Critical couplings of the finite-range well (1 − r²)/r, from Birman–Schwinger traces

In the continuum in three dimensions, H = −∇² − g v(r) (ħ = 1, mass ½), with v(r) = (1 − r²)/r for r < 1 and v = 0 beyond. Bound states with ℓ = 0 appear at couplings g₁ < g₂ < …. Bound the first two from the sums Tₙ = Σⱼ gⱼ⁻ⁿ, then repeat for ℓ = 1 and for ℓ = 2.

Bounds are rounded outwards (lower ones down, upper ones up). Percentages come from the printed numbers.

At zero energy the radial function is f, with f″ + 2f′/r = −g v f and f(0) = 1. It joins 1/r at r = 1 when the Jost function D(g) = f(1) + f′(1) vanishes. In f = Σ(−g)ⁿfₙ, with f₀ = 1, the step from v fₙ to fₙ₊₁ turns r^p into r^(p+2)/((p + 2)(p + 3)). With D = Σ(−g)ⁿdₙ, so that dₙ₊₁ = ∫₀¹ r v fₙ dr:

v f₀ = 1/r − r
f₁ = r/2 − r³/12
d₁ = 1 − 1/3 = 2/3 ≈ 0.6666667
v f₁ = 1/2 − 7r²/12 + r⁴/12
f₂ = r²/12 − 7r⁴/240 + r⁶/504
d₂ = 1/4 − 7/48 + 1/72 = 17/144 ≈ 0.1180556
v f₂ = r/12 − 9r³/80 + 157r⁵/5040 − r⁷/504
f₃ = r³/144 − 3r⁵/800 + 157r⁷/282240 − r⁹/45360
d₃ = 1/36 − 9/400 + 157/35280 − 1/4536 = 7547/793800 ≈ 0.009507433
d₄ = 132899/304819200, d₅ ≈ 0.00001289398, d₆ ≈ 2.661912×10⁻⁷

Decimals are shown rounded, and later steps use unrounded values. D is the determinant Π(1 − g/gⱼ) of a positive kernel, so T₁ = d₁, T₂ = d₁T₁ − 2d₂, and so on by Newton's identities:

T₂ = 4/9 − 17/72 = 5/24 ≈ 0.2083333
T₃ = 5/36 − 17/216 + 7547/264600 = 326/3675 ≈ 0.08870748
T₄ = 652/11025 − 85/3456 + 7547/1190700 − 132899/76204800 = 6763/172800 ≈ 0.03913773
T₅ ≈ 0.01737393, T₆ ≈ 0.007721743

Positivity means Tₙ^(−1/n) < g₁ < Tₙ₋₁/Tₙ. By Bonferroni's inequalities, the first zero of D cut off at order n is a lower bound for odd n and an upper one for even n. A validated node count gives 2.24932910 < g₁ < 2.24932911, and brackets give each printed bound's relative error, from the middle of that interval.

n | Tₙ^(−1/n) | Tₙ₋₁/Tₙ | zero at order n
1 | 1.50 (33%) | none | 1.50 (33%)
2 | 2.190 (2.6%) | 3.20 (42%) | none
3 | 2.2422 (0.32%) | 2.349 (4.4%) | 2.212 (1.7%)
4 | 2.2482 (0.050%) | 2.267 (0.79%) | 2.2521 (0.12%)
5 | 2.24916 (0.0075%) | 2.2527 (0.15%) | 2.24920 (0.0057%)
6 | 2.249300 (0.0013%) | 2.25001 (0.030%) | 2.2493335 (0.00020%)

Four traces also define a 2×2 Ritz problem, (T₁ − gT₂)(T₃ − gT₄) = (T₂ − gT₃)², or g² − 26.73594g + 55.27517 = 0. Its roots G₁ ≈ 2.2582 and G₂ ≈ 24.478 give g₁ ≤ 2.2582, 2.0 times closer than T₃/T₄, and g₂ ≤ 24.5. Taking G₂⁻⁴ ≈ 2.79×10⁻⁶ out of T₄ raises that trace's bound from 2.248283 to g₁ ≥ 2.248323, which removes 3.8% of its error. Taking G₁⁻² ≈ 0.19610 out of T₂ gives g₂ ≥ 9.0, which is 18% below the node count's g₂ ≈ 10.921.

For ℓ = 1, the divisor is (p + 2)(p + 5) and D = f(1) + f′(1)/3:
v f₀ = 1/r − r
f₁ = r/4 − r³/18
d₁ = 1/3 − 1/9 = 2/9 ≈ 0.2222222
v f₁ = 1/4 − 11r²/36 + r⁴/18
f₂ = r²/40 − 11r⁴/1008 + r⁶/972
d₂ = 1/24 − 11/432 + 1/324 = 25/1296 ≈ 0.01929012
v f₂ = r/40 − 181r³/5040 + 325r⁵/27216 − r⁷/972
f₃ = r³/720 − 181r⁵/201600 + 65r⁷/381024 − r⁹/104976
d₃ = 1/360 − 181/75600 + 325/571536 − 1/26244 = 58777/64297800 ≈ 0.0009141370
d₄ ≈ 0.00002747925
T₂ = 4/81 − 25/648 = 7/648 ≈ 0.01080247
T₃ = 7/2916 − 25/5832 + 58777/21432600 = 2294/2679075 ≈ 0.0008562657
T₄ = 4588/24111675 − 175/839808 + 58777/289340100 − 2035417/18517766400 = 13249/176359680 ≈ 0.00007512488
Then g² − 95.02582g + 939.3010 = 0, so 10.741 ≤ g₁ ≤ 11.21 and, from T₃, 19.0 ≤ g₂ ≤ 83.9.

For ℓ = 2, the divisor is (p + 2)(p + 7) and D = f(1) + f′(1)/5:
v f₀ = 1/r − r
f₁ = r/6 − r³/24
d₁ = 1/5 − 1/15 = 2/15 ≈ 0.1333333
v f₁ = 1/6 − 5r²/24 + r⁴/24
f₂ = r²/84 − 5r⁴/864 + r⁶/1584
d₂ = 1/60 − 1/96 + 1/720 = 11/1440 ≈ 0.007638889
v f₂ = r/84 − 107r³/6048 + 61r⁵/9504 − r⁷/1584
f₃ = r³/2016 − 107r⁵/302400 + 61r⁷/798336 − r⁹/199584
d₃ = 1/1260 − 107/151200 + 61/332640 − 1/71280 = 91/356400 ≈ 0.0002553311
d₄ = 13613/2395008000
T₂ = 4/225 − 11/720 = 1/400 = 0.0025
T₃ = 1/3000 − 11/10800 + 91/118800 = 1/12375 ≈ 0.00008080808
T₄ = 2/185625 − 11/576000 + 91/2673000 − 13613/598752000 = 5959/1995840000 ≈ 2.985710×10⁻⁶
Then g² − (1033120/4923)g + 2648800/547 = 0, so 24.05 ≤ g₁ ≤ 26.4 and, from T₃, 33.5 ≤ g₂ ≤ 184.

In these two cases node counts give g₁ ≈ 10.827 and 24.601, and g₂ ≈ 26.172 and 46.518, so g₂/g₁ goes from 4.86 to 2.42 and 1.89. Bargmann's 1/T₁ now falls short of g₁ by 58% and 70%, and T₂^(−1/2) by 11% and 19%. These intervals don't order the second ℓ = 0 level and the first ℓ = 2 level, which the node count puts at g ≈ 10.921 and 24.601.